Ground-state bootstrap of a triangle of quartic oscillators with a tail

On the whole of ℝ⁴, with ħ = 1, H = ½(p_x² + p_y² + p_z² + p_w²) + V and
  V = 0.1(x⁴ + y⁴ + z⁴ + w⁴) + 0.5[(x² − y²)² + (x² − z²)² + (y² − z²)² + (z² − w²)²].
Bound the ground energy E₀ on both sides.

Bounds, including derived ones, are rounded outwards (lower ones down, upper ones up). Widths, growth factors and percentages come from the printed numbers.

Expanded, V = 1.1x⁴ − x²y² − x²z² + 1.1y⁴ − y²z² + 1.6z⁴ − z²w² + 0.6w⁴. The ground state is invariant under w → −w, z → −z, y → −y, x → −x and (x, y) → (y, x). The partial derivatives of V are
  V_x = 4.4x³ − 2xy² − 2xz²
  V_y = −2x²y + 4.4y³ − 2yz²
  V_z = −2x²z − 2y²z + 6.4z³ − 2zw²
  V_w = −2z²w + 2.4w³
Stationarity, ⟨[H, O]⟩ = 0, gives
  O = xp_x: ⟨p_x²⟩ = 4.4⟨x⁴⟩ − 2⟨x²y²⟩ − 2⟨x²z²⟩
  O = zp_z: ⟨p_z²⟩ = −2⟨x²z²⟩ − 2⟨y²z²⟩ + 6.4⟨z⁴⟩ − 2⟨z²w²⟩
  O = wp_w: ⟨p_w²⟩ = −2⟨z²w²⟩ + 2.4⟨w⁴⟩
So E₀ = ⟨ε⟩, with ε = 3.3x⁴ − 3x²y² − 3x²z² + 3.3y⁴ − 3y²z² + 4.8z⁴ − 3z²w² + 1.8w⁴.

Every state has ⟨O†O⟩ ≥ 0, and the ground state also has ⟨O†[H, O]⟩ ≥ 0, as O cannot lower its energy. For O = ∂_x + W, with a polynomial W, these are ⟨P⟩ ≥ 0 and ⟨N⟩ ≥ 0, where
  P = xV_x + W² − W_x, N = ½V_xx − 2WV_x + 0.5|∇W|², and likewise in the other variables.

From below:
  O = ∂_x + 0.6x: P₁ = 4.4x⁴ − 2x²y² − 2x²z² + 0.36x² − 0.6
  O = ∂_y + 0.6y: P₂ = −2x²y² + 4.4y⁴ − 2y²z² + 0.36y² − 0.6
  O = ∂_z + 0.6z: P₃ = −2x²z² − 2y²z² + 6.4z⁴ − 2z²w² + 0.36z² − 0.6
  O = ∂_w + 0.6w: P₄ = −2z²w² + 2.4w⁴ + 0.36w² − 0.6
  ε − 0.5P₁ − 0.5P₂ − 0.5P₃ − 0.5P₄ = 1.1x⁴ − x²y² − x²z² + 1.1y⁴ − y²z² + 1.6z⁴ − z²w² + 0.6w⁴ − 0.18x² − 0.18y² − 0.18z² − 0.18w² + 1.2
This equals 0.8 + vᵀGv, where the positive pivots of G's Gaussian elimination show that it is a sum of squares:
  v = (w², z², y², x², 1), G = [0.6, −0.5, 0, 0, −0.09; −0.5, 1.6, −0.5, −0.5, −0.09; 0, −0.5, 1.1, −0.5, −0.09; 0, −0.5, −0.5, 1.1, −0.09; −0.09, −0.09, −0.09, −0.09, 0.4], pivots ≈ 0.60, 1.2, 0.89, 0.32, 0.076
Hence E₀ ≥ 0.8.

From above:
  O = ∂_x + 4.7x: N₅ = −41.36x⁴ + 18.8x²y² + 18.8x²z² + 6.6x² − y² − z² + 11.045
  O = ∂_y + 4.7y: N₆ = 18.8x²y² − 41.36y⁴ + 18.8y²z² − x² + 6.6y² − z² + 11.045
  O = ∂_z + 5.7z: N₇ = 22.8x²z² + 22.8y²z² − 72.96z⁴ + 22.8z²w² − x² − y² + 9.6z² − w² + 16.245
  O = ∂_w + 3.4w: N₈ = 13.6z²w² − 16.32w⁴ − z² + 3.6w² + 5.78
  −ε − 0.11N₅ − 0.11N₆ − 0.089N₇ − 0.15N₈ = 1.2496x⁴ − 1.136x²y² − 1.0972x²z² + 1.2496y⁴ − 1.0972y²z² + 1.69344z⁴ − 1.0692z²w² + 0.648w⁴ − 0.527x² − 0.527y² − 0.4844z² − 0.451w² − 4.742705
This equals −7.2 + vᵀGv:
  v = (w², z², y², x², 1), G = [0.648, −0.5346, 0, 0, −0.2255; −0.5346, 1.69344, −0.5486, −0.5486, −0.2422; 0, −0.5486, 1.2496, −0.568, −0.2635; 0, −0.5486, −0.568, 1.2496, −0.2635; −0.2255, −0.2422, −0.2635, −0.2635, 2.457295], pivots ≈ 0.65, 1.3, 1.0, 0.36, 0.21
Hence E₀ ≤ 7.2.

Give weight 1 to x, y, z and w and weight 2 to each momentum. Both conditions, for all O up to a total weight, and stationarity, for products of two such O, form a semidefinite program in the moments. Its least and greatest ⟨H⟩ bound E₀, and its duals are checked exactly. The width between the bounds is relative to the zero-point energy, E₀ − min V ≈ 2.36.

constraints | free moments | lower | upper | width | seconds
⟨V⟩ with position moments only | 10 | 0 | none | — | 0.08
weight 2, without ⟨O†[H, O]⟩ ≥ 0 | 10 | 0.87 | none | — | 0.1
weight 2 (19 operators) | 10 | 0.87 | 6.98 | 2.6 | 0.2
weight 3 (55 operators) | 27 | 2.332 | 2.74 | 0.17 | 0.6
weight 4 (140 operators) | 60 | 2.35707 | 2.370 | 0.0055 | 2
weight 5 (316 operators) | 127 | 2.357831 | 2.35800 | 7.2×10⁻⁵ | 8
weight 6 (660 operators) | 245 | 2.3578511 | 2.35785283 | 7.3×10⁻⁷ | 86

Trial states give E₀ ≤ 2.376 (Hartree product) and E₀ ≤ 2.3578550 (15 oscillator states a variable). The bootstrap's upper bound passes the first at weight 4.

With constraints left out at weight 4, each bound's distance from the opposite end of the best interval, [2.3578511, 2.35785283], grows by the factor in brackets:

restriction | lower | upper
no product of two momenta | 2.3548 (×3.9) | 2.376 (×1.5)
no O above weight 2 mixes three variables | 2.35703 (×1.1) | 2.372 (×1.2)
⟨O†[H, O]⟩ ≥ 0 only to weight 3, stationarity kept | 2.332 (×33) | 2.74 (×31)
⟨O†O⟩ only to weight 3 | 2.335 (×29) | 2.51 (×13)
no O of weight 4 acts on z | 2.346 (×15) | 2.52 (×13)

The same constraints bound other means. The further columns are uncertified.

mean of | certified at weight 4 | a loose optimum at weight 2, without ⟨O†[H, O]⟩ ≥ 0 | Hartree product state
x² | [0.3278, 0.3331] | 0.85 | 0.33
z² | [0.3048, 0.3117] | 0.85 | 0.30
w² | [0.3822, 0.3868] | 0.85 | 0.38
x²y² | [0.1171, 0.1231] | 0.73 | 0.11
z²w² | [0.1275, 0.1338] | 0.73 | 0.11
y²w² | [0.1259, 0.1319] | 0.73 | 0.12
x⁴ | [0.2841, 0.2895] | 0.73 | 0.28
p_x² | [0.7975, 0.8033] | 0.29 | 0.80

O = w + 0.01x²w + 0.01y²w + 0.06z²w − 0.08w³ has zero mean, ⟨O[H, O]⟩ ≤ 0.4438 and ⟨O²⟩ ≥ 0.3428, so E₁ − E₀ ≤ 1.295 (diagonalization gives 1.278). The variance of x is at least 0.327, so the dipole sum rule makes its polarizability at least 4 × 0.327² ≥ 0.427. A Gaussian with variances 0.3, 0.3, 0.27 and 0.35 gives E₀ ≤ 2.472, above the best upper bound by 4.8% of the zero-point energy.